The best order of 7 unequal screened charges in a linear harmonic trap

7 classical particles move on the x axis: 1 of kind A (charge q = 1, trap energy 0.5x²), 4 of kind B (charge q = 2, trap energy x²), 1 of kind C (charge q = 3, trap energy 1.5x²) and 1 of kind D (charge q = 4, trap energy 2x²). A pair at distance r adds qq′ exp(−r)/r. Find the order in the ground state, and enclose its energy E₀.

Bounds, including the cost of other orders, are rounded outwards (lower ones down, upper ones up), and the closest rival's energy down and its slack up. Percentages come from the printed bounds.

Clusters first. Write each trap energy as kx²/2. The k total 16, so Lagrange's identity bounds the trap energy below by Σ_pairs kk′r²/32, and each pair can be minimized alone.
pair | number | energy | best r | minimum
AB | 4 | (1/16)r² + 2 exp(−r)/r | 1.905 | 0.3831
AC | 1 | (3/32)r² + 3 exp(−r)/r | 1.905 | 0.5746
AD | 1 | (1/8)r² + 4 exp(−r)/r | 1.905 | 0.7661
BB | 6 | (1/8)r² + 4 exp(−r)/r | 1.905 | 0.7661
BC | 4 | (3/16)r² + 6 exp(−r)/r | 1.905 | 1.1492
BD | 4 | (1/4)r² + 8 exp(−r)/r | 1.905 | 1.5322
CD | 1 | (3/8)r² + 12 exp(−r)/r | 1.905 | 2.2983
So E₀ ≥ 20.49. The sum of a triple's three such pair energies has the minimum (certified as below) ABB 1.890 (×6), ACB 2.507 (×4), ADB 3.107 (×4), ADC 4.242 (×1), BBB 2.943 (×4), BCB 3.802 (×6), BDB 4.627 (×6), BDC 6.109 (×4). Each pair lies in 5 triples, and dividing the total by 5 gives E₀ ≥ 24.96. The 35 clusters of 4, divided by 10, give 29.11. The 21 clusters of 5, divided by 10, give 32.59.

In a fixed order each pair energy is convex in x′ − x, so it lies above its tangent at trial positions, a constant force qq′ e⁻ʳ(1 + r)/r². The particles then decouple. With G the net force on one from the others, minimizing kx²/2 − Gx gives E ≥ E_trial − Σ (kx − G)²/(2k) for that whole order. Take ABBDCBB at −2.87, −2.03, −1.22, −0.28, 0.74, 1.62, 2.52. For each later particle, a row gives the distance, the pair energy and the force on that particle.
A₁ | 0.84, 1.0279, 2.252 | 1.65, 0.2328, 0.374 | 2.59, 0.1159, 0.161 | 3.61, 0.0225, 0.029 | 4.49, 0.005, 0.006 | 5.39, 0.0017, 0.002
B₂ | 0.81, 2.1968, 4.909 | 1.75, 0.7944, 1.248 | 2.77, 0.1357, 0.185 | 3.65, 0.0285, 0.036 | 4.55, 0.0093, 0.011
B₃ | 0.94, 3.3245, 6.861 | 1.96, 0.4312, 0.651 | 2.84, 0.0823, 0.111 | 3.74, 0.0254, 0.032
D₄ | 1.02, 4.2423, 8.401 | 1.9, 0.6298, 0.961 | 2.8, 0.1737, 0.236
C₅ | 0.88, 2.8281, 6.042 | 1.78, 0.5684, 0.888
B₆ | 0.9, 1.807, 3.815
particle | G | kx | slack
A₁ | −2.824 | −2.87 | 0.0011
B₂ | −4.137 | −4.06 | 0.0015
B₃ | −2.372 | −2.44 | 0.0012
D₄ | −1.328 | −1.12 | 0.0054
C₅ | 2.336 | 2.22 | 0.0022
B₆ | 3.341 | 3.24 | 0.0026
B₇ | 4.984 | 5.04 | 0.00078
The rows' pair energies sum to 1.4058 + 3.1647 + 3.8634 + 5.0458 + 3.3965 + 1.807, and the trap adds 19.6808. The minimum for ABBDCBB is therefore in [38.349, 38.364].

trial for ABBDCBB | lower | upper | gap/E₀
equal spacing 0.9 from −2.9, matched to the equilibrium | 33.3 | 38.8 | 14%
equilibrium rounded to 0.1 | 37.81 | 38.42 | 1.6%
equilibrium rounded to 0.01 | 38.349 | 38.364 | 0.039%
equilibrium rounded to 0.001 | 38.362877 | 38.362926 | 0.00013%
Measured from the final upper bound, the cluster bounds leave 47%, 35%, 24% and 15%.

The closest rival, ABBCDBB, taken at −2.883, −2.052, −1.245, −0.401, 0.621, 1.598, 2.499, has the unbalanced forces −0.003, 0.011, −0.016, 0.02, −0.012, 0.0002, 0.003, so it can't go below its energy less its slack, 38.4190 − 0.0002 = 38.4188. Certifying all 105 orders (up to reflection) at their equilibria, in interval arithmetic, took 0.2 s. The table has the lowest 14 and the highest two.
rank | order | spacings | E, at least
1 | ABBDCBB | 0.83, 0.81, 0.94, 1.03, 0.88, 0.90 | 38.362921
2 | ABBCDBB | 0.83, 0.81, 0.84, 1.02, 0.98, 0.90 | 38.4190
3 | ABCDBBB | 0.84, 0.93, 1.04, 0.91, 0.77, 0.89 | 38.4294
4 | ABCBDBB | 0.84, 0.92, 0.83, 0.90, 0.97, 0.90 | 38.534
5 | ABBDBCB | 0.83, 0.81, 0.93, 0.91, 0.86, 1.02 | 38.574
6 | ABDCBBB | 0.85, 1.03, 1.03, 0.82, 0.76, 0.89 | 38.589
7 | ABDBCBB | 0.84, 1.03, 0.91, 0.82, 0.87, 0.89 | 38.632
8 | ABBBDCB | 0.83, 0.80, 0.73, 0.90, 1.07, 1.03 | 38.640
9 | ACBDBBB | 0.97, 0.89, 0.92, 0.91, 0.77, 0.89 | 38.734
10 | BABDCBB | 0.72, 0.65, 0.93, 1.02, 0.88, 0.89 | 38.756
11 | BACDBBB | 0.73, 0.76, 1.04, 0.91, 0.77, 0.89 | 38.796
12 | BABCDBB | 0.72, 0.64, 0.84, 1.02, 0.98, 0.90 | 38.817
13 | BBADCBB | 0.88, 0.62, 0.77, 1.02, 0.88, 0.89 | 38.883
14 | ACBBDBB | 0.97, 0.88, 0.72, 0.90, 0.97, 0.90 | 38.887
104 | CBBBABD | 0.93, 0.72, 0.68, 0.55, 0.57, 0.97 | 41.50
105 | CBBABBD | 0.93, 0.72, 0.55, 0.55, 0.70, 0.98 | 41.53
The first equilibrium's energy is at most 38.362922. So 38.362921 ≤ E₀ ≤ 38.362922, and the ground state is ABBDCBB. Any inequivalent order costs at least 0.056 more, about 0.15% of E₀.